Blume–Emery–Griffiths model on the quartz net, with J₁, J₂, K₁ and D

The infinite quartz net has sites (1,0,0), (0,1,1), (1,1,2), repeated with periods (2,0,0), (0,2,0) and (0,0,3), with metric R² = 2x² + 2xy + 2y² + z². Each site has a spin S = 0 or ±1, and H = Σ J SᵢSⱼ + Σ K Sᵢ²Sⱼ² + Σ D Sᵢ², counting each pair once, with couplings labelled by symmetry class.

class | R² | example | pairs per site
1 | 3 | (1,0,0) to (0,1,1) | 2
2 | 6 | (1,0,0) to (1,1,2) | 2

Bound the ground-state energy per site, E₀, for (J₁, J₂, K₁, D) = (−5, 4, 1, 1), (−4, 2, 1, 3) and (3, 3, 2, −1).

With spatial averages Q = ⟨S²⟩, C = ⟨SᵢSⱼ⟩ and X = ⟨Sᵢ²Sⱼ²⟩, the energy per site is E = 2J₁C₁ + 2J₂C₂ + 2K₁X₁ + DQ. An inequality that holds in every state of a small cluster can be averaged over all the cluster's symmetry images. That makes it a linear constraint on these moments in any configuration, periodic or not. Below, a, b, c, … are the values on a cluster's sites, in order, and brackets give the classes of their pairs. Each step adds a constraint that the last optimum violates, and minimizes E again. The steps were picked from a wider search, with the final certificate known.

For (−5, 4, 1, 1), E = Q − 10C₁ + 8C₂ + 2X₁. Term by term, E ≥ −18 at the moments (Q, C₁, C₂, X₁) = (0, 1, −1, 0).
On the pair a (1,0,0), b (0,1,1) [in class 1], the integer N = b−a has ⟨N⟩ = 0 and ⟨N²⟩ = 2Q − 2C₁, so N(N−1) ≥ 0 gives L₁ = Q − C₁ ≥ 0. It was −1 at the last optimum; now linear programming gives E ≥ −17 at (1, 1, −1, 0).
On the sites of L₁, −a² − b² + a²b² ≥ −1 in all 3² states, so L₂ = 1 − 2Q + X₁ ≥ 0. It was −1; now E ≥ −15 at (1, 1, −1, 1).
On the right triangle a (1,0,0), b (0,1,1), c (1,1,2) [ab, bc in class 1; ac in 2], (2b−a−c)(2b−a−c−1) ≥ 0 gives L₃ = 3Q − 4C₁ + C₂ ≥ 0. It was −2; now E ≥ −10 at (1, 1/2, −1, 1).
On the sites of L₃, a² + c² − ab + 2ac − bc ≥ 0 in all 3³ states, so L₄ = Q − C₁ + C₂ ≥ 0. It was −1/2; now E ≥ −19/3 at (1, 2/3, −1/3, 1).
On the sites of L₃, a² + 2b² + c² − 2ab + 2ac − 2bc − a²b² − b²c² ≥ 0 in all 3³ states, so L₅ = 2Q − 2C₁ + C₂ − X₁ ≥ 0. It was −2/3; now E ≥ −5 at (1, 0, −1, 1).
The certificate is E + 5 = (9/2)L₂ + 6L₄ + 2L₅ + (1/2)(1 − X₁), in which no term is negative. From above, a search of periodic cells suggests S = −1 where z ≡ 0, 1 mod 4; otherwise S = +1 (12-site cell). Per cell SᵢSⱼ sums to 0 over 24 and −24 over 24 pairs, which matches the optimum, so E₀ = −5.
Relative to the ordering energy (a uniformly random configuration’s energy minus this one’s), 14/9 + 5 = 59/9, the gap went 198%, 183%, 153%, 76%, 20%, 0, and dropping one constraint reopens it to 51% (L₂), 38% (L₄) or 20% (L₅). For general couplings the multipliers are (−2J₁ − D)/2 on L₂, 2J₁ + 4J₂ on L₄, −2J₁ − 2J₂ on L₅ and (2J₁ + 4J₂ − 4K₁ − D)/2 on (1 − X₁). Varying J₂ alone, the proof holds for 15/4 ≤ J₂ ≤ 5. Below 15/4 the structure is beaten by S = −1 where z ≡ 0, 1 mod 6; S = +1 for 3, 4; otherwise S = 0 (6-site cell), with moments (2/3, 1/3, −1/3, 1/3).

For (−4, 2, 1, 3), E = 3Q − 8C₁ + 4C₂ + 2X₁. With L₁ to L₅, E ≥ −11/6 at (1/2, 1/3, −1/6, 0).
On the sites of L₁, −ab + a²b² ≥ 0 in all 3² states, so L₆ = −C₁ + X₁ ≥ 0. It was −1/3; now E ≥ −4/3 at (2/3, 1/3, −1/3, 1/3).
The certificate is E + 4/3 = (4/3)L₂ + (7/3)L₄ + (5/3)L₅ + (7/3)L₆. Take S = −1 where z ≡ 0, 1 mod 6; S = +1 for 3, 4; otherwise S = 0 (6-site cell). Per cell SᵢSⱼ sums to 4 over 12 and −4 over 12 pairs, which matches the optimum, so E₀ = −4/3.
Relative to the ordering energy, 26/9 + 4/3 = 38/9, the gap went 12%, 0, and dropping one constraint reopens it to 16% (L₂), 28% (L₄), 9.9% (L₅) or 12% (L₆). As C₁ = 1/3 − (1/3)L₂ + (2/3)L₄ − (2/3)L₅ − (1/3)L₆, any configuration within ε of E₀ has 1/3 − (2/5)ε ≤ C₁ ≤ 1/3 + (2/7)ε.

For (3, 3, 2, −1), E = −Q + 6C₁ + 6C₂ + 4X₁. With L₁ to L₆, E ≥ −25/2 at (1/2, −1, −1, 0).
On the sites of L₁, ab + a²b² ≥ 0 in all 3² states, so L₇ = C₁ + X₁ ≥ 0. It was −1; now E ≥ −9 at (1, −1, −1, 1).
On the sites of L₃, a² + c² + ab + 2ac + bc ≥ 0 in all 3³ states, so L₈ = Q + C₁ + C₂ ≥ 0. It was −1; now E ≥ −7/2 at (1/2, 0, −1/2, 0).
The certificate is E + 7/2 = (7/2)L₂ + (1/4)L₆ + (1/4)L₇ + 6L₈. Take S = −1 where z ≡ 0 mod 4; S = +1 for 2; otherwise S = 0 (12-site cell). Per cell SᵢSⱼ sums to 0 over 24 and −12 over 24 pairs, which matches the optimum, so E₀ = −7/2.
Relative to the ordering energy, 10/9 + 7/2 = 83/18, the gap went 195%, 119%, 0, and dropping one constraint reopens it to 76% (L₂) or 119% (L₈). Dropping just L₆ or L₇ costs nothing. The simpler choice of S = −1 where z ≡ 2 mod 3; S = +1 for 1; otherwise S = 0 (3-site cell) has moments (2/3, −1/3, −1/3, 1/3), so the certificate's nonzero term is L₆ = 2/3, and it lies (1/4)·(2/3) = 1/6 above the lower bound.

The searches whose results were kept took 0.2 s.